Extending a lower bound as orbitals are added: 6 electrons in 5 orbitals of [Cl···CH₃···SH]⁻ with C 1.88 Å from Cl and 3.01 Å from S

The reacting complex [Cl···CH₃···SH]⁻, with C 1.88 Å from Cl and 3.01 Å from S, in a straight line. Its heavy atoms lie in the xy plane. Bond lengths in Å: C–H4 1.08. We keep 6 electrons in 5 localized RHF/def2-SVP orbitals, and freeze the other 38. Filled in the mean field: 1 = σ(C–H4), 2 = p(S), 3 = pz(S). Empty: 4 = σ*(C–H4), 5 = σ*(C–Cl).

Let a_p and b_p remove an up and a down electron from orbital p, and E_pq = a_p†a_q + b_p†b_q. Then H = Σ h_pq E_pq + ½ Σ (pq|rs) (E_pq E_rs − δ_qr E_ps) is defined by these rounded integrals, with h_pq = h_qp and (pq|rs) = (qp|rs) = (rs|pq). Any others are set to zero. That can drop small repulsion integrals, apart from their mean field, which we add to h. With that and the rounding, this H is only a model of the active space. Energies are in millihartree.
h11 = −1999, h22 = −1689, h33 = −1659, h44 = −1088, h55 = −1059, h12 = −16, h13 = −3, h14 = −4, h15 = 42, h23 = −8, h24 = −7, h25 = −49, h34 = −6, h45 = 3
(11|11) = 713, (11|22) = 194, (11|33) = 175, (11|44) = 640, (11|55) = 434, (22|22) = 443, (22|33) = 399, (22|44) = 190, (22|55) = 175, (33|33) = 454, (33|44) = 173, (33|55) = 157, (44|44) = 631, (44|55) = 426, (55|55) = 527
(14|14) = 152, (15|15) = 28, (23|23) = 25, (25|25) = 11, (45|45) = 24
(11|12) = −8, (11|13) = −5, (11|14) = 4, (11|15) = 2, (11|23) = 4, (11|24) = −7, (11|25) = −30, (11|34) = −8, (11|45) = 2, (22|12) = 3, (22|14) = 2, (22|15) = −12, (22|24) = 7, (22|25) = 38, (22|34) = 6, (22|45) = −6, (33|12) = 2, (33|14) = −2, (33|15) = −10, (33|24) = 6, (33|25) = 35, (33|34) = 8, (33|45) = −4, (44|12) = −6, (44|13) = −3, (44|14) = −13, (44|23) = 4, (44|24) = −6, (44|25) = −29, (44|34) = −8, (44|45) = −3, (55|12) = −5, (55|13) = −4, (55|14) = 101, (55|15) = 13, (55|24) = −4, (55|25) = −39, (55|34) = −6, (55|45) = 2
(12|14) = −3, (12|15) = −4, (12|45) = −3, (13|14) = −2, (14|15) = 4, (14|23) = −2, (14|24) = −2, (14|25) = −9, (14|45) = −3, (15|24) = −2, (15|25) = −2, (15|45) = 23, (23|35) = 4, (24|45) = −2, (25|34) = 2

We have numbered the empty orbitals roughly in order of falling occupation, from a preliminary diagonalization of the whole active space. We begin with orbitals 1 to 4, dropping every term of H that has another, and then bring back orbital 5. H, E₀, the operators and the sums over orbitals always refer to the orbitals kept so far.

E₀ is the lowest energy of this finite-basis H for 6 electrons with total spin 0. ⟨H⟩ is linear in the moments γ_pq = ⟨E_pq⟩ and Γ(pq|rs) = ⟨E_pq E_rs⟩ − δ_qr γ_ps, the spin-free one- and two-electron reduced density matrices (RDMs). As H is real, we can take the state to be real, with γ_pq = γ_qp and Γ(pq|rs) = Γ(rs|pq) = Γ(qp|sr). Minimizing ⟨H⟩ over all values of the moments that meet a chosen set of necessary conditions is a semidefinite program, and gives a lower bound (the variational 2-RDM method, or bootstrap).

Our operators are the excitations E_pq, the triplet excitations M_pq = √6 b_p†a_q, the singlet pairs S_pq = b_q a_p + b_p a_q, the triplet pairs T_pq = √6 a_q a_p, the hole pairs S† and T†, and c_p = √2 a_p and c†. The square roots only clear fractions. Averaging a state over all directions of its spin leaves γ and Γ unchanged, so we always do so, for trial states too. Then γ and Γ determine the averages of our operators' products. Normal ordering gives
⟨E_pq†E_rs⟩ = δ_pr γ_qs + Γ(qp|rs)
⟨M_pq†M_rs⟩ = 3δ_pr γ_qs − Γ(qp|rs) − 2Γ(qs|rp)
⟨S_pq†S_rs⟩ = Γ(pr|qs) + Γ(ps|qr)
⟨T_pq†T_rs⟩ = Γ(pr|qs) − Γ(ps|qr)
For holes, add 2δ_pq w_rs + 2δ_rs w_pq − δ_ps w_rq − δ_rq w_ps to each Γ(pq|rs), where w = δ − γ.

The N-representability conditions that we impose are:
- Sum rules, two for the number of electrons and one for the total spin: Σ γ_pp = 6, Σ_r Γ(pq|rr) = 5γ_pq and Σ_r Γ(pr|rq) = −γ_pq.
- Box bounds: 0 ≤ γ_pp ≤ 2, 0 ≤ Γ(pp|qq) ≤ 4, and any other γ is within ±1 and Γ within ±2.
- ⟨A†A⟩ ≥ 0 for each single operator A above.
- The square O†O has ⟨O†O⟩ ≥ 0 for every real combination O of the operators in a chosen basis, so that their moment matrix ⟨A†B⟩ is positive semidefinite. It has a block for each type of operator, and the constant 1 counts as type E. Complete blocks give the P (S, T), Q (S†, T†) and G (E, M) conditions. With only two holes, as at the start, Q alone would already be exact.

This H is small enough to diagonalize, so we do that first. To make a trial state, we take the main kets of the exact lowest state, and optimize and round their amplitudes. This trial state, which we don't normalize, gives an upper bound. In its kets, pq creates the singlet pair a_p†b_q† + a_q†b_p†, and pp creates a_p†b_p†.
ψ = 100|11 22 33⟩ − 9|22 33 44⟩
Its energy is U ≈ −6075.352, and its correlation energy, counted from its first ket, is 13.4. The orbitals hold 1.98, 2.00, 2.00 and 0.02 electrons. By the gap we mean U minus the lower bound, and by a gain or loss a rise or fall of the lower bound. We also solve with complete blocks beforehand, and use that bound and E₀ to judge our progress and decide when to stop.

We start with the operators that come nearest to annihilating ψ, those whose ⟨A†A⟩ in ψ is under 0.1 times its average over all states with this number and spin:
Block E: all but the constant, E11, E22, E33, E41, E42 and E43
Block M: all but M41, M42 and M43
Block S: S14, S24, S34, S44
Block S†: all but S44†
Block T: T14, T24, T34
Block c: c4
Block c†: all but c4†
The bound is then −6376.

At each step we look for single operators or small groups that would rule out the current minimizer, and shortlist them, mainly by cheap estimates that use ψ. We try each candidate by solving again, and keep the one that raises the bound most per operator. Those that we show or work through are picked afterwards: the winner, and a sample that favours large gains and violations. Choices are made before rounding, and ties or very near ties are broken arbitrarily. Gains, losses and computed bounds follow from the rounded gaps, so a very small gain or loss shows as zero. Moments, matrix entries, weights and other diagnostics are each rounded from unrounded values, so they can disagree in the last digits, or show as zero when small. Numbers are computed in floating point unless they are called proved. Proved bounds are rounded outwards, and the windows between them come from the printed numbers, as do percentages. By the minimizer we mean the optimal moments, taken near their analytic centre if they aren't unique.

The dual solution is a certificate: it writes ⟨H⟩ as the bound plus nonnegative terms, such as weighted squares. A term's slack is its value in ψ, so the slacks add up to the gap and show where the bound, or ψ, falls short. In a tight certificate, an operator's square can therefore have a large weight only if the operator nearly annihilates ψ. A certificate's split into squares isn't unique, so squares that we quote in different places can come from different splits.

Step 1. The gap is 301. We try 19 candidates.
Terms with most slack, taking at most one from each block: 152(2 + Γ(14|14)) has 277.
The off-diagonal moments that lower the minimizer's energy most, relative to ψ, are Γ(14|14) = −2 (−0.18 in ψ; coefficient 152 in ⟨H⟩, counting every term with this moment), Γ(24|33) = −2 (0.00 in ψ; coefficient 12 in ⟨H⟩) and Γ(22|24) = −1 (0.00 in ψ; coefficient 14 in ⟨H⟩).
As a check, we then solve for each operator not yet in block E, with these gains: the constant → 2; E11 → 2; E22 → 2; E33 → 2; E41 → 291; E42 → 10; E43 → 2.
And for each not yet in block M: M41 → 301; M42 → 10; M43 → 2.
And for each not yet in block S: S11 → 289; S12 → 10; S13 → 0; S22 → 2; S23 → 2; S33 → 0.
And for each not yet in block S†: S44† → 301.
And for each not yet in block T: T12 → 2; T13 → 0; T23 → 2.
And for each not yet in block c: c1 → 0; c2 → 2; c3 → 0.
And for each not yet in block c†: c4† → 2.
The best of these is also the best of our candidates. We keep S44†, which puts a singlet pair into σ*(C–H4). To see why S11† and S44† go together, note that S11†|22 33 44⟩ = S44†|11 22 33⟩. These kets have amplitudes −9 and 100 in ψ, so they cancel in S11† + 0.09 S44†. Its square averages to 0 in ψ, against 0.032 for S11† alone. The new certificate has S44† in the square of S11† + 0.09 S44† − 0.03 S12† + …, with weight 432, and its cross terms with S44† supply all of the coefficient 152 of Γ(14|14) in ⟨H⟩.

With 1 operator added, the gap is 0.032. We stop here, and accept this gap against the 0.032 that complete blocks would leave. We try removing each operator in turn, and drop 26 that add little. We keep these, with a gap of 0.033:
Complete blocks: S†
Block E: E21, E24, E34
Block M: M11, M14, M24, M32, M34

The sum-of-squares certificate for the conditions that we chose, rounded to rational numbers and verified in exact arithmetic, proves E₀ ≥ −6075.386.

With the trial state, we have proved −6075.386 ≤ E₀ ≤ −6075.352, a window of 0.034, or 0.25% of ψ's correlation energy. Our earlier diagonalization gave E₀ ≈ −6075.385, so the lower bound is off by 0.001 and the upper by 0.033.

Now bring back orbital 5, σ*(C–Cl). That can lower E₀, so the last lower bound need not hold.

As before, we first diagonalize H, solve with complete blocks, and make a trial state:
ψ = 1000|11 22 33⟩ − 88|22 33 44⟩ − 17|22 33 55⟩ − 8|11 33 55⟩ + 7|14 25 33⟩ − 4|22 33 45⟩ − 3|12 33 44⟩ − 2|12 33 55⟩ + 2|15 24 33⟩ − |11 25 34⟩ + |14 33 55⟩
Its energy is U ≈ −6076.147, and its correlation energy, counted from its first ket, is 14.1. The orbitals hold 1.98, 2.00, 2.00, 0.02 and 0.00 electrons.

With the basis that we have, the bound is −7956.

No operator in the basis acts on the new orbital yet. So for as long as box bounds account for over 30% of the gap, we try whole classes of operators that do, and keep the class that gains most per operator if it closes at least a fifth of the gap. The gap is 1880.
Off the diagonal, the energy is lowered most by Γ(14|55) = −2 (0.00 in ψ; coefficient 202 in ⟨H⟩), Γ(25|55) = 2 (0.00 in ψ; coefficient −78 in ⟨H⟩) and Γ(22|25) = −2 (0.00 in ψ; coefficient 76 in ⟨H⟩).
add | gain
E15, E25, E35, E45 | 153
E15, E25, E35, E45, E51, E52, E53, E54, E55 | 770
E51, E52, E53, E54 | 120
M15, M25, M35, M45 | 556
M15, M25, M35, M45, M51, M52, M53, M54, M55 | 1469
M51, M52, M53, M54 | 386
S15, S25, S35, S45, S55 | 304
S15†, S25†, S35†, S45†, S55† | 1006
T15, T25, T35, T45 | 115
T15†, T25†, T35†, T45† | 226
We keep S15†, S25†, S35†, S45† and S55†.

The gap is 874.
Terms with most slack: 160(2 + Γ(14|55)) has 320; 114(2 − Γ(23|35)) has 228.
Off the diagonal, the energy is lowered most by Γ(14|55) = −2 (0.00 in ψ; coefficient 202 in ⟨H⟩), Γ(25|33) = −1.71 (0.00 in ψ; coefficient 70 in ⟨H⟩) and Γ(25|44) = 1.99 (0.00 in ψ; coefficient −58 in ⟨H⟩).
add | gain
E15, E25, E35, E45 | 335
E15, E25, E35, E45, E51, E52, E53, E54, E55 | 619
E51, E52, E53, E54 | 461
M15, M25, M35, M45 | 639
M15, M25, M35, M45, M51, M52, M53, M54, M55 | 843
M51, M52, M53, M54 | 205
S15, S25, S35, S45, S55 | 19
T15, T25, T35, T45 | 369
T15†, T25†, T35†, T45† | 279
We keep M15, M25, M35 and M45.

The gap is 234.8.
add | gain
E15, E25, E35, E45 | 71.9
E15, E25, E35, E45, E51, E52, E53, E54, E55 | 162.5
E51, E52, E53, E54 | 93.4
M51, M52, M53, M54 | 130.7
M51, M52, M53, M54, M55 | 204.2
S15, S25, S35, S45, S55 | 19.9
T15, T25, T35, T45 | 70.3
T15†, T25†, T35†, T45† | 52.8
We keep M51, M52, M53, M54 and M55.

In tables, O combines the new operators, and perhaps some already in the basis, so that its square has a negative average at the minimizer.

Step 1. The gap is 30.6. We try 37 candidates, and show 6.
Slack in each block or other part of the certificate, leaving out any that rounds to zero: box bounds 8.0, single operators 1.0, M 8.1, S† 13.5.
add | O | ⟨O†O⟩ | in ψ | gain
E25 | E21 + E25 | −4.1 | <0.01 | 8.1
M13 | M13 − 0.3 M53 | −0.46 | 0.59 | 3.8
M21 | M21 + M25 | −4.1 | <0.01 | 8.7
M22 | M22 − 0.9 M15 | −3.4 | <0.01 | 9.5
M33 | M15 + M33 | −3.1 | <0.01 | 15.5
T12†, T25† | T12† + T25† | −8.1 | <0.01 | 8.1
We keep M33, which flips the spin in pz(S). The new certificate has M33 in the square of M33 − 0.67 M14 + 0.62 M25 + 0.37 M55 + …, with weight 55.

Step 2. The gap is 15.05. We try 37 candidates, and show 10.
Slack by part: single operators 0.7, M 6.6, S† 7.8.
Terms with most slack: the square of S11† + 0.36 S15† + 0.17 S44† − 0.08 S14† + … with weight 221 has 6.0; the square of M14 − 0.89 M54 − 0.74 M33 − 0.67 M11 + … with weight 31 has 3.4.
add | O | ⟨O†O⟩ | in ψ | gain
E14 | E14 + 0.9 E24 − 0.8 E34 | −0.013 | 0.015 | 0.02
E31 | E31 + 0.9 E34 | −0.095 | <0.0001 | 3.40
M12 | M32 − 0.6 M12 − 0.6 M35 | −0.032 | 0.017 | 0.22
M23 | M24 − 0.7 M23 + 0.1 M51 | −0.043 | 0.052 | 0.87
M31 | M34 + 0.9 M31 | −0.16 | <0.001 | 3.94
M41 | M14 − 0.2 M41 | −0.090 | 0.075 | 8.12
M44 | M44 + 0.7 M15 | −0.22 | 0.002 | 2.92
S11, S44, S55 | S44 + 0.3 S55 + 0.2 S11 | −0.094 | 0.045 | 5.91
T15, T45 | T15 + T45 | −0.26 | 0.001 | 3.90
T12†, T25† | T25† + 0.9 T12† | −0.41 | <0.001 | 1.62
We keep M41, which moves an electron from σ(C–H4) to σ*(C–H4) and flips its spin. Note that M14|22 33 44⟩ = −M41|11 22 33⟩. These kets have amplitudes −88 and 1000 in ψ, so they cancel in M14 − 0.088 M41. Its square averages to 0.00018 in ψ, against 0.046 for M14 alone. The new certificate has M41 in the square of M14 − 0.16 M33 − 0.13 M54 − 0.11 M41 + …, with weight 128, and its cross terms with M41 supply 86 of the coefficient 152 of Γ(14|14) in ⟨H⟩.

Step 3. The gap is 6.93. We try 34 candidates, and show 11.
Terms with most slack: the square of M24 + 0.33 M54 − 0.17 M14 + 0.14 M33 + … with weight 52 has 2.1; the square of S15† + 0.63 S11† − 0.38 S12† − 0.18 S24† + … with weight 74 has 1.4; the square of E54 with weight 34 has 0.5.
(a) The minimizer has Γ(15|45) = −0.015 (0.000 in ψ; coefficient 46 in ⟨H⟩), Γ(11|44) = 0, Γ(14|41) = 0 and Γ(55|55) = 0.017. For O = S14 + 0.6 S55,
⟨O†O⟩ = [Γ(11|44) + Γ(14|41)] + 0.72Γ(55|55) + 2.4Γ(15|45) = 0.000 + 0.012 − 0.036 = −0.024, against 0.0008 in ψ.
Adding S14 and S55 gains 1.01.
(b) The minimizer has Γ(12|25) = −0.104 (0.00 in ψ; coefficient 0 in ⟨H⟩), γ22 = 1.982, γ55 = 0.030, Γ(11|55) = 0.015, Γ(15|22) = 0.087, Γ(15|51) = −0.01 and Γ(22|22) = 1.966. For O = M22 − 0.9 M15,
⟨O†O⟩ = [3γ22 − 3Γ(22|22)] + 0.81[3γ55 − 2Γ(11|55) − Γ(15|51)] + 1.8[2Γ(12|25) + Γ(15|22)] = 0.048 + 0.057 − 0.218 = −0.113, against 0.002 in ψ.
Adding M22 gains 2.12.
(c) The minimizer has Γ(14|45) = 0.108 (0.00 in ψ; coefficient −6 in ⟨H⟩), γ44 = 0.025, Γ(15|44) = −0.05 and Γ(44|44) = 0.025. For O = M44 + 0.8 M15,
⟨O†O⟩ = [3γ44 − 3Γ(44|44)] + 0.64[3γ55 − 2Γ(11|55) − Γ(15|51)] − 1.6[2Γ(14|45) + Γ(15|44)] = 0.00 + 0.04 − 0.27 = −0.23, against 0.002 in ψ.
Adding M44 gains 2.12.
Gains from other candidates: E15 → 0.07; E25 → 1.20; E31 → 0.37; E45 → 0.24; E54 → 0.60; M21 → 1.53; S14 and S45 → 1.62; T14 and T45 → 1.54.
We keep M22, which flips the spin in p(S).

Step 4. The gap is 4.81. We try 34 candidates, and show 10.
add | O | ⟨O†O⟩ | in ψ | gain
E14, E41, E52 | E14 + 0.1 E41 − 0.1 E52 | −0.034 | 0.016 | 2.12
E51 | E24 + 0.1 E51 | −0.0055 | 0.019 | 0.06
M12 | M54 − 0.7 M15 − 0.6 M12 | −0.017 | 0.065 | 0.30
M21 | M21 + 0.8 M35 | −0.032 | 0.0006 | 0.31
M31 | M31 + 0.7 M34 − 0.6 M25 | −0.055 | 0.0002 | 0.73
M42 | M15 − M54 + 0.06 M42 − 0.03 M51 | −0.016 | 0.064 | 0.33
S11, S44, S55 | S44 + 0.6 S55 + 0.1 S11 | −0.029 | 0.0002 | 1.22
S14, S55 | S14 + 0.6 S55 | −0.017 | 0.0008 | 0.71
T15, T45 | T15 + 0.7 T45 | −0.022 | 0.0007 | 0.50
T12†, T35† | T35† − 0.7 T12† | −0.050 | 0.0001 | 0.07
We keep M31, which moves an electron from σ(C–H4) to pz(S) and flips its spin. Since M31 puts an electron into the nearly full pz(S), it nearly annihilates ψ, and its square averages to about 0 there. The new certificate has M31 in the square of M34 + 0.48 M31 + 0.35 M14 + 0.06 M35 + …, with weight 58, and its cross terms with M31 supply −6.6 of the coefficient −20 of Γ(15|33) in ⟨H⟩.

Step 5. The gap is 4.08. We try 34 candidates, and show 6.
Terms with most slack: the square of M24 + 0.12 M54 + 0.1 M25 − 0.1 M11 + … with weight 81 has 1.7; the square of S15† + 0.81 S11† + 0.57 S14† − 0.47 S24† + … with weight 32 has 0.6.
add | O | ⟨O†O⟩ | in ψ | gain
E51 | E24 + 0.1 E51 | −0.0051 | 0.019 | 0.16
E54 | E21 + 0.8 E54 | −0.010 | 0.013 | 0.30
M12 | M35 + 0.9 M12 | −0.12 | 0.039 | 0.34
M21 | M21 + 0.6 M25 + 0.6 M54 | −0.037 | 0.021 | 0.84
S14, S55 | S14 + 0.6 S55 | −0.018 | 0.0008 | 0.60
T15†, T23† | T23† + 0.9 T15† | −0.29 | 0.038 | 0.02
We keep M21, which moves an electron from σ(C–H4) to p(S) and flips its spin. Since M21 puts an electron into the nearly full p(S), it nearly annihilates ψ, and its square averages to only 0.0005 there. The new certificate has M21 in the square of M21 + 0.66 M24 + 0.4 M14 + 0.38 M25 + …, with weight 41.

Step 6. The gap is 3.24. We try 33 candidates, and show 8.
Slack by part: single operators 0.07, E 0.02, M 2.68, S† 0.47.
add | O | ⟨O†O⟩ | in ψ | gain
E25 | E21 + 0.5 E24 + 0.3 E25 | −0.0024 | 0.00040 | 0.04
E45 | E21 − 0.6 E45 + 0.5 E24 | −0.0042 | 0.00026 | 0.10
E51 | E24 + 0.08 E51 | −0.0024 | 0.012 | 0.05
M12 | M35 + 0.8 M12 | −0.095 | 0.031 | 0.20
M42 | M15 − 0.9 M54 + 0.06 M42 | −0.013 | 0.056 | 0.36
S11, S44, S55 | S44 + 0.8 S55 + 0.1 S11 | −0.028 | 0.0003 | 0.74
T12, T14, T45 | T14 − 0.9 T45 + 0.07 T12 | −0.027 | 0.026 | 0.13
T15†, T23† | T23† + 0.9 T15† | −0.24 | 0.038 | 0.07
We keep M42, which moves an electron from p(S) to σ*(C–H4) and flips its spin.

Step 7. The gap is 2.877. We try 29 candidates, and show 10.
Terms with most slack: the square of M24 − 0.2 M11 + 0.14 M45 − 0.12 M15 + … with weight 76 has 1.2; the square of S14† + 0.41 S11† + 0.31 S15† + 0.29 S24† + … with weight 115 has 0.31.
add | O | ⟨O†O⟩ | in ψ | gain
E13 | E24 + 0.9 E13 | −0.038 | 0.013 | 0.012
E51 | E24 + 0.08 E51 | −0.0031 | 0.012 | 0.058
M12 | M35 + 0.8 M12 | −0.058 | 0.031 | 0.094
M13 | M25 − 0.7 M13 | −0.041 | 0.024 | 0.080
M43 | M14 + 0.6 M25 − 0.1 M41 + 0.02 M43 − 0.02 M52 | −0.0012 | 0.0053 | 0.063
S11, S44 | S44 + 0.1 S11 | −0.0059 | 0.00065 | 0.254
S11, S44, S55 | S44 + 0.6 S55 + 0.1 S11 | −0.019 | 0.0002 | 0.526
T14, T25 | T14 − 0.5 T25 | −0.0048 | 0.00028 | 0.096
T15†, T23† | T23† + 0.9 T15† | −0.17 | 0.038 | 0.036
T23†, T35† | T23† − T35† | −0.021 | <0.0001 | 0.210
We keep S11, S44 and S55. Note that S44|22 33 44⟩ = S11|11 22 33⟩. These kets have amplitudes −88 and 1000 in ψ, so they cancel in S44 + 0.088 S11. Its square averages to 0.00007 in ψ, against 0.031 for S44 alone. The new certificate has S11 in the square of S44 + 0.25 S55 + 0.09 S11, with weight 85, and its cross terms with S11 supply 32 of the coefficient 152 of Γ(14|14) in ⟨H⟩.

Step 8. The gap is 2.351. We try 38 candidates, and show 7.
(a) The minimizer has Γ(14|25) = 0.26 (0.02 in ψ; coefficient −18 in ⟨H⟩), γ11 = 1.98, γ22 = 1.99, γ44 = 0.016, Γ(14|14) = −0.18, Γ(14|41) = 0, Γ(14|52) = 0.00 and Γ(25|52) = 0.01. For O = E14 + 0.1 E41 − 0.1 E52,
⟨O†O⟩ = [γ44 + Γ(14|41)] + 0.01[γ11 + Γ(14|41)] + 0.01[γ22 + Γ(25|52)] + 0.2Γ(14|14) − 0.2Γ(14|25) − 0.02Γ(14|52) = 0.016 + 0.020 + 0.020 − 0.036 − 0.052 + 0.000 = −0.032, against 0.016 in ψ.
Adding E14, E41 and E52 gains 1.663, and separately they gain 0.003, 0.001 and 0.013.
(b) The minimizer has Γ(14|25) = 0.26 (0.02 in ψ; coefficient −18 in ⟨H⟩) and Γ(15|24) = −0.16 (−0.01 in ψ; coefficient −4 in ⟨H⟩). For A = T12† and B = T45†,
⟨A†A⟩ = 6 − 3γ11 − 3γ22 + Γ(11|22) − Γ(12|21) = 0.0224
⟨A†B⟩ = Γ(14|25) − Γ(15|24) = 0.416, ⟨B†B⟩ = 6 − 3γ44 − 3γ55 + Γ(44|55) − Γ(45|54) = 5.94
So O = A − 0.07B has ⟨O†O⟩ = −0.0067, against 0.025 in ψ.
Adding T12† and T45† gains 0.079.
(c) The minimizer has Γ(35|53) = −0.010 (−0.001 in ψ; coefficient 0 in ⟨H⟩) and Γ(12|35) = 0.0031 (0.0000 in ψ; coefficient 0 in ⟨H⟩). For A = E21, B = E35 and C = E24,
⟨A†A⟩ = γ11 + Γ(12|21) = 0.0030
⟨A†B⟩ = Γ(12|35) = 0.0031, ⟨B†B⟩ = γ55 + Γ(35|53) = 0.0019
⟨A†C⟩ = γ14 + Γ(12|24) = −0.0047, ⟨B†C⟩ = Γ(24|53) = 0.0013, ⟨C†C⟩ = γ44 + Γ(24|42) = 0.007
So O = A − 0.9B + 0.6C has ⟨O†O⟩ = −0.0056, against 0.00034 in ψ.
Adding E35 gains 0.007.
Gains from other candidates: E14, E25 and E41 → 1.191; E45 → 0.100; M23 → 0.042; T14 and T25 → 0.108.
We keep E14, E41 and E52.

Steps 9 and 10, showing only what we keep:
step | gap | add | O | ⟨O†O⟩ | in ψ | gain
9 | 0.688 | E55 | E14 + 0.5 E55 + 0.1 E41 | −0.0014 | 0.0010 | 0.148
10 | 0.540 | E25 | E14 − E25 + 0.1 E41 | −0.011 | 0.0009 | 0.132

With 28 operators added, the gap is 0.408. We stop here, and accept this gap against the 0.065 that complete blocks would leave. We try removing each operator in turn, and drop E21, E24 and S34†, which add little. The gap is then 0.420.

The sum-of-squares certificate for the conditions that we chose, rounded to rational numbers and verified in exact arithmetic, proves E₀ ≥ −6076.568. These are some of its main squares:
weight | operator | slack
250 | E14 + 0.21 E55 − 0.19 E34 + 0.09 E41 + … | 0.051
210 | S11† + 0.09 S44† + 0.08 S25† + 0.07 S14† + … | 0.013
119 | S22† + 0.19 S25† + 0.05 S33† + … | 0.017
74 | S44 + 0.3 S55 + 0.09 S11 | 0.010
43 | M34 + 0.48 M14 + 0.22 M22 − 0.15 M33 + … | 0.016
Note that E14|22 33 44⟩ = E41|11 22 33⟩. These kets have amplitudes −88 and 1000 in ψ, so they cancel in E14 + 0.088 E41. Its square averages to 0.00034 in ψ, against 0.016 for E14 alone.

With the trial state, we have proved −6076.568 ≤ E₀ ≤ −6076.146, a window of 0.422, or 3.0% of ψ's correlation energy. Our earlier diagonalization gave E₀ ≈ −6076.161, so the lower bound is off by 0.407 and the upper by 0.015.

Here is a summary, with the gaps that complete blocks would leave, alone and with the T1 and T2 conditions (⟨O†O + OO†⟩ ≥ 0 for every cubic O):
orbitals | operators kept | gap | with P, Q and G | with T1 and T2 too
4 | 18 | 0.033 | 0.032 | 0.032
5 | 43 | 0.420 | 0.065 | 0.014